The best order of 5 unequal line charges in a quartic well

5 classical particles move on the x axis: 1 of kind A (charge q = 1, trap energy 0.25x⁴), 1 of kind B (charge q = 3, trap energy 0.75x⁴), 2 of kind C (charge q = 4, trap energy x⁴) and 1 of kind D (charge q = 6, trap energy 1.5x⁴). A pair at distance r adds −qq′ ln r. Find the order in the ground state, and enclose its energy E₀.

Bounds, including the cost of other orders, are rounded outwards (lower ones down, upper ones up), and the closest rival's energy down and its slack up. Percentages come from the printed bounds.

In a fixed order each pair energy is convex in x′ − x, so it lies above its tangent at trial positions, a constant force qq′/r. The particles then decouple. With G the net force on one from the others, minimizing qx⁴/4 − Gx gives E ≥ E_trial − Σ [qx⁴/4 − Gx + ¾(G⁴/q)^(1/3)] for that whole order. Take CCABD at −1.96, −1.01, −0.17, 0.6, 1.77. For each later particle, a row gives the distance, the pair energy and the force on that particle.
C₁ | 0.95, 0.8207, 16.8421 | 1.79, −2.3289, 2.2346 | 2.56, −11.2801, 4.6875 | 3.73, −31.5938, 6.4343
C₂ | 0.84, 0.6974, 4.7619 | 1.61, −5.7148, 7.4534 | 2.78, −24.5388, 8.6331
A₃ | 0.77, 0.7841, 3.8961 | 1.94, −3.9761, 3.0928
B₄ | 1.17, −2.8261, 15.3846
particle | G | qx³ | slack
C₁ | −30.1985 | −30.1181 | 7.0×10⁻⁵
C₂ | −4.0063 | −4.1212 | 0.00054
A₃ | 0.0076 | −0.0049 | 0.0026
B₄ | 0.6524 | 0.648 | 3.0×10⁻⁶
D₅ | 33.5448 | 33.2714 | 0.00066
The rows' pair energies sum to −44.3821 − 29.5562 − 3.192 − 2.8261, and the trap adds 30.6185. The minimum for CCABD is therefore in [−49.3418, −49.3378].

trial for CCABD | lower | upper | gap/(Σ_pairs qq′)
equal spacing 0.9 from −2, matched to the equilibrium | −60 | −47 | 11%
equilibrium rounded to 0.1 | −49.80 | −49.24 | 0.46%
equilibrium rounded to 0.01 | −49.3418 | −49.3378 | 0.0033%
equilibrium rounded to 0.001 | −49.33888 | −49.33874 | 0.00011%
Here Σ_pairs qq′ = 123.

The closest rival, CCBAD, taken at −1.96, −1, 0.19, 0.91, 1.77, has the unbalanced forces 0.042, −0.176, 0.086, −0.076, 0.196, so it can't go below its energy less its slack, −49.162 − 0.010 = −49.172. Certifying all 30 orders (up to reflection) at their equilibria, in interval arithmetic, took 0.02 s. The table has the lowest 14 and the highest two.
rank | order | spacings | E, at least
1 | CCABD | 0.95, 0.84, 0.77, 1.17 | −49.33876
2 | CCBAD | 0.96, 1.20, 0.72, 0.86 | −49.163
3 | CBACD | 0.84, 0.67, 0.90, 1.31 | −48.857
4 | CACBD | 0.60, 0.69, 1.26, 1.19 | −48.757
5 | CBCAD | 0.85, 1.15, 0.86, 0.88 | −48.683
6 | ACCBD | 0.57, 1.04, 1.27, 1.19 | −48.610
7 | BCACD | 0.81, 0.79, 0.91, 1.32 | −48.547
8 | CABCD | 0.59, 0.58, 1.23, 1.32 | −48.541
9 | ADBCC | 0.74, 1.31, 1.23, 0.96 | −48.463
10 | ACBCD | 0.57, 0.92, 1.25, 1.33 | −48.414
11 | BCCAD | 0.81, 1.27, 0.87, 0.88 | −48.351
12 | ADCBC | 0.74, 1.47, 1.17, 0.86 | −47.95
13 | BACCD | 0.49, 0.63, 1.38, 1.33 | −47.93
14 | ABCCD | 0.48, 0.86, 1.39, 1.33 | −47.91
29 | BCDAC | 0.83, 1.61, 0.94, 0.62 | −45.40
30 | ACDCB | 0.57, 1.30, 1.62, 0.84 | −45.20
The first equilibrium's energy is at most −49.33875. So −49.33876 ≤ E₀ ≤ −49.33875, and the ground state is CCABD. Any inequivalent order costs at least 0.17 more, about 0.14% of Σ_pairs qq′.